Grand potential of free fermions on the bilayer Lieb lattice at T = 1/4

The infinite bilayer Lieb lattice has sites A to F in each cell (r₁,r₂). The bonds are A–B, A–C, A–C(−1,0), A–E, A–E(0,−1), B–D, B–D(−1,0), B–F, B–F(0,−1), C–D, E–F and their translates, where a bare letter means cell 0. Spinless fermions hop with the one-particle matrix h, whose elements are −1 on every bond, with site energies 1 measured from the chemical potential. With Boltzmann's constant 1, bound W = 1/2 − T ln 2 − Ω, where Ω is the grand potential per site.

Bounds are rounded outwards (lower ones down, upper ones up), and the gaps between them come from the printed numbers.

Over h's eigenvalues ε, Ω = ⟨ε⟩/2 − T⟨ln 2cosh(ε/2T)⟩. So W is the mean of g(x) = (1/4) ln cosh(2√x) over the spectrum of x = h². As a sum of T ln(1 + x/ν²) over Matsubara frequencies ν, g has derivatives of alternating sign. The absolute entries of h map the site weights (3, 3, 2, 2, 2, 2) to (14, 14, 10, 10, 10, 10), at most 5 times as much, so x ≤ 25.

Summing the squares in a row of hᵏ gives the diagonal of h²ᵏ.
At A and B, h²: 6×1² = 6; h⁴: 6² + 9×2² + 4×1² = 76; h⁶: 2×16² + 4×11² + 4×6² + 8×3² + 12×1² = 1224; h⁸: 76² + 56² + 8×36² + 4×20² + 4×12² + 24×4² + 4×2² + 4×1² = 21860.
At C, D, E and F, h²: 4×1² = 4; h⁴: 4² + 5×2² + 6×1² = 42; h⁶: 2×11² + 2×10² + 2×6² + 12×3² + 6×1² = 628; h⁸: 42² + 4×36² + 32² + 6×18² + 6×12² + 12×4² + 2×2² + 14×1² = 10994.

For k = 0, 1, …, the moments mₖ = ⟨xᵏ⟩ begin 1, 14/3, 160/3, 2480/3, 14616, 823024/3, 15981280/3, 105911232. The means of (25 − x)xᵏ begin 61/3, 190/3, 1520/3, 18152/3, 273176/3, 1531440.

A Gauss, Radau or Lobatto rule replaces the spectrum by a few weighted nodes with the same moments up to order K, fixing none, one or both ends of x's range as nodes. The others are the roots of a polynomial that is orthogonal under the weight which vanishes at those ends. The rule integrates a Hermite interpolant of g, whose remainder has one sign, so rules with a node at 0 give lower bounds and the others upper bounds.
K = 1: Lobatto gives (61/75) g(0) + (14/75) g(25), so W ≥ 0.434.
   Gauss gives g(14/3), so W ≤ 0.907.
K = 2: Radau gives (71/120) g(0) + (49/120) g(80/7), so W ≥ 0.619.
   Radau gives 0.9291 g(190/61) + (284/4005) g(25) ≈ 0.6591 + 0.1650, so W ≤ 0.825.
K = 3: Lobatto gives (149/300) g(0) + (95/204) g(8) + (16/425) g(25) ≈ 0 + 0.5779 + 0.0876, so W ≥ 0.665.
   Gauss, from the roots of 71x² − 1300x + 2280, gives 0.8121 g(1.965) + 0.1879 g(16.35) ≈ 0.4292 + 0.3473, so W ≤ 0.777.
K = 4: Radau, from the roots of 570x² − 13567x + 54080, gives 0.3914 g(0) + 0.49267 g(5.0632) + 0.1159 g(18.74) ≈ 0 + 0.4689 + 0.2308, so W ≥ 0.699.
   Radau, from the roots of 14155x² − 204618x + 284620, gives 0.7484 g(1.559) + 0.2305 g(12.90) + 0.02108 g(25) ≈ 0.339 + 0.374 + 0.049, so W ≤ 0.762.
K = 5: Lobatto, from the roots of 10165x² − 217075x + 765468, gives 0.3640 g(0) + 0.4948 g(4.456) + 0.13176 g(16.899) + 0.009409 g(25) ≈ 0 + 0.4365 + 0.2480 + 0.0219, so W ≥ 0.706.
   Gauss, from the roots of 31751x³ − 885838x² + 5394714x − 4178132, gives 0.5976 g(0.9045) + 0.30889 g(7.4401) + 0.09348 g(19.55) ≈ 0.1839 + 0.3677 + 0.1905, so W ≤ 0.743.

Gaps are relative to the last row's midpoint, W ≈ 0.717, and some odd K are skipped.
K | W ≥ | W ≤ | gap/W
6 | 0.710 | 0.733 | 3.2%
7 | 0.712 | 0.725 | 1.8%
8 | 0.7139 | 0.7219 | 1.1%
10 | 0.7154 | 0.7188 | 0.47%
12 | 0.7162 | 0.7177 | 0.21%
14 | 0.71652 | 0.71720 | 0.095%
16 | 0.71664 | 0.71694 | 0.042%
18 | 0.71670 | 0.71685 | 0.021%
20 | 0.716738 | 0.716805 | 0.0093%
These rules and 20 exact moments took 0.3 s. The high-temperature series begins 7/3 − 160/9 + 7936/27 − 31552/5 ≈ −6032, with growing terms. Over a range of T, K = 8 gives:
T | W ≥ | W ≤
1 | 0.434674 | 0.434680
1/2 | 0.60207 | 0.60277
1/4 | 0.7139 | 0.7219
1/8 | 0.772 | 0.797
1/16 | 0.802 | 0.839

Now reverse the hopping's sign on the bonds B–F and E–F and their translates.
At A and B, h²: 6×1² = 6; h⁴: 6² + 8×2² + 4×1² = 72; h⁶: 16² + 14² + 3×11² + 9² + 3×6² + 6×3² + 14×1² = 1072.
At C and D, h²: 4×1² = 4; h⁴: 4² + 5×2² + 6×1² = 42; h⁶: 2×11² + 2×10² + 2×6² + 10×3² + 8×1² = 612.
At E and F, h²: 4×1² = 4; h⁴: 4² + 4×2² + 6×1² = 38; h⁶: 11² + 10² + 9² + 8² + 6² + 8×3² + 10×1² = 484.
The moments become 1, 14/3, 152/3, 2168/3, 34664/3, 585104/3, …, first differing at m₂. With the same K for both models, it takes K = 7 to prove that this lowers Ω, by W ≥ 0.727 against the old bound, W ≤ 0.725.